Stark shift of 2-hydroxyfuran at 50 kV/cm

Treat 2-hydroxyfuran (SMILES Oc1ccco1), with the dihedral O–C–O–H near 0°, as a rigid rotor with principal axes a, b and c, ignoring nuclear spin and any torsion or inversion (whose tunnelling can average away a component of a real dipole). Its calculated dipole (B3LYP/def2-SVPD) is 0.21 D along the a axis and 0.82 D along the b axis. With no angular momentum about the field, a state is a function of the field's direction n = (x, y, z) in the frame (a, b, c). In GHz, with its rounded rotational constants, a coupling of 0.5034 per D·kV/cm and L = −i n×∇ on the unit sphere,

H = 9.11 L_x² + 3.76 L_y² + 2.66 L_z² − 5.3x − 20.6y.

Bound its lowest eigenvalue E, and how well 50 kV/cm orients the dipole. All claims are about this model, not about experiment.

Bounds, including derived ones and any figure marked "at least", are rounded outwards (lower ones down, upper ones up), and the field term's minimum is rounded down. Gaps and percentages come from the printed bounds.

The field term alone gives E ≥ −21.2709. To use the kinetic energy, take Barta's bound E ≥ min Hψ/ψ with ψ = exp(k·n). The linear part of this local energy is (6.42k_x − 5.3)x + (11.77k_y − 20.6)y, when k_z = 0, and the rest is −9.11(n×k)_x² − 3.76(n×k)_y² − 2.66(n×k)_z². Cancelling the linear part, with k ≈ (0.826, 1.75, 0), proves E ≥ −30.5, worse than before. The better choice k = (0.3, 0.9, 0) has

Hψ/ψ ≈ −3.374x − 10.007y − 2.155x² + 1.436xy − 0.239y² − 7.718z².

Add 7.72(x² + y² + z² − 1), which is zero, and complete the squares:

5.565(x + 0.129y − 0.3031)² + 7.388(y − 0.6478)² + 0.0025z² − 11.332.

Done in exact fractions, this gives E ≥ −11.34.

From above, k = (0.46, 1.2, 0) has |⟨n⟩| = coth 2|k| − 1/(2|k|) = 0.62272, with |k| = 1.2851, and energy (0.62272/1.2851)(3.21·0.46² + 5.885·1.2² − 5.3·0.46 − 20.6·1.2). Hence E ≤ −8.72.

For a convergent ladder, keep the spherical harmonics up to J, and within the rest replace the field term by its minimum, about −21.2709. That lowers H and leaves only shell J + 1 coupled; higher shells lie above 2.66(J + 2)(J + 3) − 21.2709. At J = 0 the coupled levels solve E = −5.3²/[3(−14.85 − E)] − 20.6²/[3(−9.50 − E)], the rest of shell 1 lies at −8.40, and the bound is the least of all these.

J | lower | Ritz (upper) | gap/|E| | time
0 | −19 | 0 | 214% | 6 ms
1 | −10.4 | −7.8 | 29% | 5 ms
2 | −8.915 | −8.821 | 1.1% | 6 ms
3 | −8.8777 | −8.8757 | 0.023% | 6 ms
4 | −8.877179 | −8.877157 | 0.00025% | 6 ms
5 | −8.8771747 | −8.8771744 | 3.4×10⁻⁶% | 10 ms

So the exponentials miss E by 28% from below and 1.8% from above, and the ladder passes them at J = 1 and J = 2. Second-order perturbation theory, −(5.3²/6.42 + 20.6²/11.77)/3 = −13.48, is too low by at least 4.5. Harmonic libration about the field, with quanta 10.64 and 19.32, gives half their sum less 21.2709, or −6.291, too high by at least 2.5. Taken alone, the dipole along a gives [−1.2778, −1.2777] and the dipole along b gives [−8.2824, −8.2823]; their sum is too low by at least 0.68.

E is concave in the field, and its slope against the relative field is −√(5.3² + 20.6²)⟨cos⟩, for the angle between dipole and field. At 49.5 and 50.5 kV/cm it is at least −8.74239 and −9.01239, against at most −8.87717 midway. So (−8.74239 + 8.87717)/0.01 ≤ √(5.3² + 20.6²)⟨cos⟩ ≤ (−8.87717 + 9.01239)/0.01, and for 2-hydroxyfuran ⟨cos⟩ lies in [0.6336, 0.6358]. The last Ritz state has ⟨n⟩ = (0.22, 0.599, 0), uncertified, for a dipole along (0.249, 0.968, 0). The next eigenvalue of this H, 6.42 above E without a field, lies in [1.850427, 1.850432] by the last row's matrices, which is 10.7276 to 10.7277 above it.

Gaps and ratios use the printed bounds unless stated. Intermediate decimals and uncertified values are each rounded from full precision, but the libration estimate uses the printed ones. The comparisons with E use the table's best bounds, which are tighter than the worked exponentials'.